Sharing out the kinetic energy in H₇⁶⁺ as a piece of the triangular lattice

Nuclei 1–7, each of charge 1, are fixed in the xy plane at (0,2), (1,1), (1,3), (2,0), (2,4), (3,1) and (3,3), with x in units of 0.3 and y in units of 0.3√3. An electron in ℝ³, at distances r₁, …, r₇ from them, has H = −½Δ − 1/r₁ − … − 1/r₇ in atomic units. How well do fragments of fewer than 7 nuclei bound its ground energy E from below?

Bounds are rounded outwards (lower ones down, upper ones up). Gaps, and the percentages of them closed, come from the printed bounds.

The point group C₂v makes the sites within {2,3}, {4,5} and {6,7} equivalent. The distances are
site | to 1 | to 2 | to 3 | to 4 | to 5 | to 6 | to 7
1 | 0 | 0.6 | 0.6 | 1.2 | 1.2 | 1.04 | 1.04
2 | 0.6 | 0 | 1.04 | 0.6 | 1.59 | 0.6 | 1.2
4 | 1.2 | 0.6 | 1.59 | 0 | 2.08 | 0.6 | 1.59
6 | 1.04 | 0.6 | 1.2 | 0.6 | 1.59 | 0 | 1.04

If H is an average of Hamiltonians with charges on fewer sites, E is at least the average of their ground energies, since H's ground state is a trial state for each of these fragments. If each fragment's weight is shared among its images under C₂v, it's enough to match the total charges 1 on {1}, 2 on {2,3}, 2 on {4,5} and 2 on {6,7}. Single atoms do best with charge 7 each and the weights 1/7, 2/7, 2/7 and 2/7, which gives E ≥ −24.5. For more sites, a search with linear programs picks weights, and charges in steps of 0.5. Beyond pairs it skips some sets of sites, favouring the most spread out. Pairs are certified in spheroidal coordinates, larger fragments by Birman–Schwinger.

With nearest-neighbour pairs:
−½Δ − 3.5/r₁ − 3.5/r₂ (sites 0.6 apart) ≥ −13.21, weight 2/7
−½Δ − 3.5/r₂ − 3.5/r₄ (sites 0.6 apart) ≥ −13.21, weight 1/7
−½Δ − 3.5/r₂ − 3.5/r₆ (sites 0.6 apart) ≥ −13.21, weight 1/7
−½Δ − 3.5/r₄ − 3.5/r₆ (sites 0.6 apart) ≥ −13.21, weight 3/7
The charges add up: (2/7)(3.5) = 1 on {1}; (2/7)(3.5) + (1/7)(3.5) + (1/7)(3.5) = 2 on {2,3}; (1/7)(3.5) + (3/7)(3.5) = 2 on {4,5}; (1/7)(3.5) + (3/7)(3.5) = 2 on {6,7}. So E ≥ −(2/7)(13.21) − (1/7)(13.21) − (1/7)(13.21) − (3/7)(13.21) ≥ −13.21.

With all pairs:
−½Δ − 3.5/r₁ − 3.5/r₆ (sites 1.04 apart) ≥ −10.19, weight 2/7
−½Δ − 3.5/r₂ − 3.5/r₅ (sites 1.59 apart) ≥ −8.54, weight 3/7
−½Δ − 3.5/r₂ − 3.5/r₇ (sites 1.2 apart) ≥ −9.55, weight 1/7
−½Δ − 3.5/r₄ − 3.5/r₇ (sites 1.59 apart) ≥ −8.54, weight 1/7
The charges add up: (2/7)(3.5) = 1 on {1}; (3/7)(3.5) + (1/7)(3.5) = 2 on {2,3}; (3/7)(3.5) + (1/7)(3.5) = 2 on {4,5}; (2/7)(3.5) + (1/7)(3.5) + (1/7)(3.5) = 2 on {6,7}. So E ≥ −(2/7)(10.19) − (3/7)(8.54) − (1/7)(9.55) − (1/7)(8.54) ≥ −9.16.

With triples:
−½Δ − 2/r₁ − 2.5/r₄ − 2.5/r₅ (sites 1.2, 1.2, 2.08 apart) ≥ −6.69, weight 1/10
−½Δ − 2/r₁ − 2.5/r₄ − 2.5/r₇ (sites 1.2, 1.04, 1.59 apart) ≥ −7.31, weight 2/5
−½Δ − 2/r₂ − 3/r₃ − 2/r₆ (sites 1.04, 0.6, 1.2 apart) ≥ −8.84, weight 1/3
−½Δ − 2/r₂ − 3/r₅ − 2/r₆ (sites 1.59, 0.6, 1.59 apart) ≥ −7.55, weight 1/6
The charges add up: (1/10)(2) + (2/5)(2) = 1 on {1}; (1/3)(5) + (1/6)(2) = 2 on {2,3}; (1/10)(5) + (2/5)(2.5) + (1/6)(3) = 2 on {4,5}; (2/5)(2.5) + (1/3)(2) + (1/6)(2) = 2 on {6,7}. So E ≥ −(1/10)(6.69) − (2/5)(7.31) − (1/3)(8.84) − (1/6)(7.55) ≥ −7.80.

With quadruples:
−½Δ − 2/r₁ − 1.5/r₄ − 2.5/r₅ − 1.5/r₆ (sites 1.2, 1.2, 1.04, 2.08, 0.6, 1.59 apart) ≥ −7.39, weight 1/2
−½Δ − 2/r₂ − 2/r₃ − 1/r₆ − 1.5/r₇ (sites 1.04, 0.6, 1.2, 1.2, 0.6, 1.04 apart) ≥ −7.62, weight 1/2
The charges add up: (1/2)(2) = 1 on {1}; (1/2)(4) = 2 on {2,3}; (1/2)(4) = 2 on {4,5}; (1/2)(1.5) + (1/2)(2.5) = 2 on {6,7}. So E ≥ −(1/2)(7.39) − (1/2)(7.62) ≥ −7.51.

All 7 nuclei together, with 12 Sturmian shells each, give −7.2390 ≤ E ≤ −7.2354 in 1.6 s. Gaps are measured from −7.2354.
fragments | site sets tried | lower | gap/(−E) | previous gap closed | added time
atoms | 4 | −24.5 | 239% | – | –
nearest-neighbour pairs | 4 | −13.21 | 83% | 65% | 70 ms
all pairs | 12 | −9.16 | 27% | 68% | 0.3 s
triples | 12 | −7.80 | 7.8% | 71% | 9.5 s
quadruples | 9 | −7.51 | 3.8% | 51% | 17 s

By weight, the chosen pairs are 1.38 apart, against 1.06 over all 21 pairs. Searching again without one pair and its equivalents takes −9.16 to −9.31 for {2,5}, −9.27 for {1,6}, −9.25 for {2,7} and −9.21 for {4,7}. The pair bound lets each fragment choose its own state, with these uncertified moments:
state | ⟨−½Δ⟩ | ⟨1/r⟩ at 1 | ⟨1/r⟩ at 2,3 | ⟨1/r⟩ at 4,5 | ⟨1/r⟩ at 6,7
{1,6}, charges 3.5, 3.5 | 5.45 | 2.23 | – | – | 2.23
{2,5}, charges 3.5, 3.5 | 5.52 | – | 2.01 | 2.01 | –
{2,7}, charges 3.5, 3.5 | 5.35 | – | 2.13 | – | 2.13
{4,7}, charges 3.5, 3.5 | 5.52 | – | – | 2.01 | 2.01
all 7 | 2.2 | 1.56 | 1.55 | 1.04 | 1.35
On average they pay 5.48 of kinetic energy for 14.6 of attraction, where the real state pays 2.2 for 9.4.

The nuclei repel by at least 23.51, so the −13.21 from nearest-neighbour pairs, unlike the atoms' bound, puts this geometry above −0.5, the energy of hydrogen and 6 distant bare nuclei.